A wire network of five cells at flux 1/5 per square

1 2 3
4 2 5

Equal digits mark the unit squares of one cell, and thin wires follow the cells' outlines. With f = 1/5 flux quanta per square, bound the lowest eigenvalue λ of (−i d/ds − a)², where a is the vector potential along a wire and junctions are Kirchhoff. In a superconductor, λ sets the Little–Parks shift of Tc.

Bounds are rounded outwards (lower ones down, upper ones up). Percentages come from the printed bounds.

From the picture's lower left corner, the junctions are at A(1, 2), B(2, 2), C(0, 1), D(1, 1), E(2, 1), F(3, 1), G(1, 0), H(2, 0). A ring of length P whose flux is δ from an integer costs at least (2πδ/P)². Share out each wire's kinetic energy among rings:

cells enclosed | wires | P | flux | level | share | share×level ≥
1 | AC AD CD | 4 | 1/5 | π²/100 | 3/10 | 0.0296
2 | AB AD BE DG EH GH | 6 | 2/5 | 4π²/225 | 1/5 | 0.0350
3 | BE BF EF | 4 | 1/5 | π²/100 | 3/10 | 0.0296
4 | CD CG DG | 4 | 1/5 | π²/100 | 3/10 | 0.0296
5 | EF EH FH | 4 | 1/5 | π²/100 | 3/10 | 0.0296
1, 2 | AB AC BE CD DG EH GH | 8 | 3/5 | π²/100 | 1/10 | 0.0098
1, 4 | AC AD CG DG | 6 | 2/5 | 4π²/225 | 1/5 | 0.0350
2, 3 | AB AD BF DG EF EH GH | 8 | 3/5 | π²/100 | 1/10 | 0.0098
2, 4 | AB AD BE CD CG EH GH | 8 | 3/5 | π²/100 | 1/10 | 0.0098
2, 5 | AB AD BE DG EF FH GH | 8 | 3/5 | π²/100 | 1/10 | 0.0098
3, 5 | BE BF EH FH | 6 | 2/5 | 4π²/225 | 1/5 | 0.0350
1, 2, 3, 4, 5 | AB AC BF CG FH GH | 10 | 6/5 | π²/625 | 3/10 | 0.0047

No wire's shares may exceed 1 in all, and each wire collects share×level from every ring through it. The phase θ is for later.

wire | cells beside it | ℓ | θ = 2πf∫x dy | share used | cost per probability
AB | 2 | 1 | 0 | 9/10 | 0.0350 + 0.0098 + 0.0098 + 0.0098 + 0.0098 + 0.0047 = 0.0789
AC | 1 | 2 | 0 | 9/10 | 0.0296 + 0.0098 + 0.0350 + 0.0047 = 0.0791
AD | 1, 2 | 1 | −2π/5 | 1 | 0.0296 + 0.0350 + 0.0350 + 0.0098 + 0.0098 + 0.0098 = 0.1290
BE | 2, 3 | 1 | −4π/5 | 1 | 0.0350 + 0.0296 + 0.0098 + 0.0098 + 0.0098 + 0.0350 = 0.1290
BF | 3 | 2 | −6π/5 | 9/10 | 0.0296 + 0.0098 + 0.0350 + 0.0047 = 0.0791
CD | 1, 4 | 1 | 0 | 4/5 | 0.0296 + 0.0296 + 0.0098 + 0.0098 = 0.0788
CG | 4 | 2 | 0 | 9/10 | 0.0296 + 0.0350 + 0.0098 + 0.0047 = 0.0791
DG | 2, 4 | 1 | −2π/5 | 1 | 0.0350 + 0.0296 + 0.0098 + 0.0350 + 0.0098 + 0.0098 = 0.1290
EF | 3, 5 | 1 | 0 | 4/5 | 0.0296 + 0.0296 + 0.0098 + 0.0098 = 0.0788
EH | 2, 5 | 1 | −4π/5 | 1 | 0.0350 + 0.0296 + 0.0098 + 0.0098 + 0.0098 + 0.0350 = 0.1290
FH | 5 | 2 | −6π/5 | 9/10 | 0.0296 + 0.0098 + 0.0350 + 0.0047 = 0.0791
GH | 2 | 1 | 0 | 9/10 | 0.0350 + 0.0098 + 0.0098 + 0.0098 + 0.0098 + 0.0047 = 0.0789

The cheapest wire bounds the whole, so λ ≥ 0.0788, set by CD and EF. From above, London's trial state has constant modulus. If its phase winds (0, 1, 0, 0, 0) times around the cells, its loop currents 2πj obey Kirchhoff's equations, with lengths as resistances and winding − flux as the source:

4j₁ − j₂ − j₄ = −1/5
−j₁ + 6j₂ − j₃ − j₄ − j₅ = 1 − 2/5
−j₂ + 4j₃ − j₅ = −1/5
−j₁ − j₂ + 4j₄ = −1/5
−j₂ − j₃ + 4j₅ = −1/5

Thus j = (−3, 5, −3, −3, −3)/70, and Σj×(right side) = 27/350. Times 4π², over the total length 16, this gives λ ≤ 0.1904. The windings (0, 0, 0, 0, 0) give the next-lowest value, 0.3666.

Solving on each wire gives an exact count. The levels below k² number Σ⌊kℓ/π⌋ plus the negative pivots of the Hermitian matrix with diagonal Σ cot kℓ and off-diagonals −Σexp(iθ)/sin kℓ.

Here every kℓ is below π, so only the pivots count.

k | pivots, A to H | count
0.4209 | 5.36, 4.24, 3.60, 3.13, 5.04, 1.89, 2.19, 0.0027 | 0
0.421 | 5.36, 4.24, 3.60, 3.13, 5.04, 1.89, 2.18, −0.00094 | 1

The count gives 0.177156 ≤ λ ≤ 0.177241. The rings reach 44% of that upper bound, and London's exceeds it by 7.4%.

The three methods at this and other fields:

flux f | rings' bound, best shares | λ | London's bound | windings
1/16 | 0.0217 | 0.0355 to 0.0356 | 0.0358 | (0, 0, 0, 0, 0)
1/8 | 0.0869 | 0.139 to 0.140 | 0.144 | (0, 0, 0, 0, 0)
3/16 | 0.0817 | 0.174 to 0.175 | 0.191 | (0, 1, 0, 0, 0)
1/5 | 0.0805 | 0.177156 to 0.177241 | 0.191 | (0, 1, 0, 0, 0)
1/4 | 0.147 | 0.216 to 0.217 | 0.221 | (0, 1, 0, 0, 0)
3/8 | 0.154 | 0.413 to 0.414 | 0.496 | (0, 1, 0, 0, 0)
1/2 | 0.154 | 0.347 to 0.348 | 0.494 | (0, 1, 0, 1, 1)